A lower bound from overlapping impurity models for a 10-site piece of the triangular lattice in the Hubbard model

The sites, with one orbital each, lie on a triangular grid:

   1
 2   3   4       5
       6   7   8
         9  10

The 15 nearest-neighbour bonds are 1–2–3–4, 6–7–8, 9–10, 1–3, 3–6, 4–6, 4–7, 5–8, 6–9, 7–9, 7–10 and 8–10. The Hamiltonian is H = −t Σ hᵢⱼ + U Σ nᵢ↑nᵢ↓, where hᵢⱼ = Σσ (c†ᵢσ cⱼσ + h.c.) hops along a bond. Here t = 1 and U = 3, so energies are in units of t.

We bound E₀, the lowest energy of this finite lattice model with 11 electrons, by writing H as small impurity models plus free electrons.

Bounds are rounded outwards (lower ones down, upper ones up). Gaps and their percentages come from the printed numbers.

The one-electron levels are −3.472, −2.233, −1.195, −0.535, 0.302, 1 (twice), 1.228, 1.874 and 2.032, so 11 free electrons leave an open shell, with one in the two orbitals at 1. The best determinant found gives −4.682 and a Lanczos vector of spin 1/2 over 52,920 determinants gives E₀ ≤ −5.625. The difference, 0.943, serves as the correlation energy.

Let P be the spin-summed density matrix of free electrons at a temperature τ. For τ = 2, the best of seven tried for single sites, the chemical potential is 0.53 and the occupations, each rounded from its full value, are 1.76, 1.60, 1.41, 1.26, 1.06, 0.88 (×2), 0.83, 0.68 and 0.64. In P, site i is tied to just one other orbital, its bath fᵢ ∝ Σ Pᵢⱼcⱼ over j ≠ i. Since 3n↑n↓ = 1.5(n − 1)² + 1.5(n − 1), we take from H, for each site, the two-orbital piece 1.5(nᵢ − 1)² − vΣσ(c†ᵢσfᵢσ + h.c.) + a(nᵢ − 1) + b(Σσ f†ᵢσfᵢσ − 1), with fᵢ normalized. What remains has no interaction, and the lowest energies of all the parts add up to a lower bound, although the fᵢ overlap. A piece's lowest energy is taken over all electron numbers. Below, fᵢ is row i of 100P, rounded and without its smallest entries, for the first of the equivalent sites; v, a and b are tuned; and the slack is the piece's mean in the symmetry-averaged trial state less its bound.

sites | fᵢ ∝ | v | a | b | energy ≥ | slack
1, 2 | 23c₂ + 22c₃ | 0.55 | −0.77 | −0.37 | −0.5984 | 0.092
3 | 22c₁ + 22c₂ + 21c₄ + 21c₆ − 2c₇ − 2c₉ | 0.7 | −0.73 | −0.54 | −0.8437 | 0.156
4 | 21c₃ + 21c₆ + 21c₇ − 3c₉ − 2c₁₀ | 0.66 | −0.88 | −0.48 | −0.7892 | 0.076
5 | 23c₈ | 0.42 | −1.04 | −0.25 | −0.4450 | 0.070
6 | 21c₃ + 21c₄ + 21c₉ + 20c₇ − 2c₈ − 2c₁₀ | 0.68 | −0.73 | −0.52 | −0.8123 | 0.090
7 | 21c₄ + 21c₈ + 20c₆ + 20c₉ + 20c₁₀ − 2c₃ | 0.68 | −0.54 | −0.55 | −0.8111 | 0.168
8 | 23c₅ + 22c₁₀ + 21c₇ − 2c₆ − 2c₉ | 0.71 | −0.82 | −0.47 | −0.8699 | 0.095
9 | 21c₆ + 21c₁₀ + 20c₇ − 3c₄ − 2c₃ − 2c₈ | 0.71 | −0.98 | −0.52 | −0.8801 | 0.087
10 | 22c₈ + 21c₉ + 20c₇ − 2c₄ − 2c₆ | 0.59 | −0.7 | −0.42 | −0.6587 | 0.162

The 10 pieces add up to at least −7.3068. H's one-body matrix less theirs has eigenvalues e = 0.7951, 0.8424, 1.0650, 1.1516, 1.1676, 1.1683, 1.1691, 1.3783, 1.8173 and 1.8954, and the remainder is Σ e(n − 1) over those orbitals, plus (U/2)(11 − 10) = 1.5. With 11 electrons Σ e(n − 1) is at least −1.239, so E₀ ≥ 1.5 − 1.239 − 7.3068 = −7.0458. The 10 pieces' slacks add up to 1.088, which is 77% of the 1.4208 between this and the upper bound.

With P unrounded, τ sets how far the baths reach. A piece can also be a bond with its baths (orthogonalized to it and each other), any one-body terms and tuned shares of U. Each bound is found and verified in about 0.2 s for sites and 1.5 s for bonds, and gaps are shares of the correlation energy.

τ | neighbours' share of Σ Pᵢⱼ², i ≠ j | E₀ ≥ from 10 sites | gap | E₀ ≥ from 15 bonds | gap
0.1 | 79% | −7.676 | 217% | −6.461 | 89%
0.2 | 81% | −7.529 | 202% | −6.451 | 88%
0.3 | 85% | −7.331 | 181% | −6.442 | 87%
0.5 | 89% | −7.092 | 156% | −6.378 | 80%
0.7 | 93% | −7.025 | 148% | −6.323 | 74%
1 | 96% | −6.967 | 142% | −6.302 | 72%
2 | 99% | −6.935 | 139% | −6.373 | 79%

Without baths, the bounds and gaps are −10.254 (491%) for sites, −9.234 (383%) for bonds, −7.577 (207%) for triples and −6.684 (112%) for connected sets of four. At best, −6.302 ≤ E₀ ≤ −5.625. At other U, the best of those temperatures give:

U | best determinant | E₀ ≤ | τ | E₀ ≥ from sites | gap | τ | E₀ ≥ from bonds | gap
0.5 | −11.7514 | −11.7824 | 0.1 | −11.9628 | 582% | 0.1 | −11.8505 | 220%
1 | −10.252 | −10.379 | 0.2 | −10.809 | 339% | 0.1 | −10.562 | 144%
2 | −7.313 | −7.833 | 2 | −8.733 | 173% | 0.7 | −8.276 | 85%
4 | −2.529 | −3.707 | 2 | −5.355 | 140% | 1 | −4.581 | 74%
8 | 3.438 | 2.266 | 2 | −0.152 | 206% | 2 | 0.951 | 112%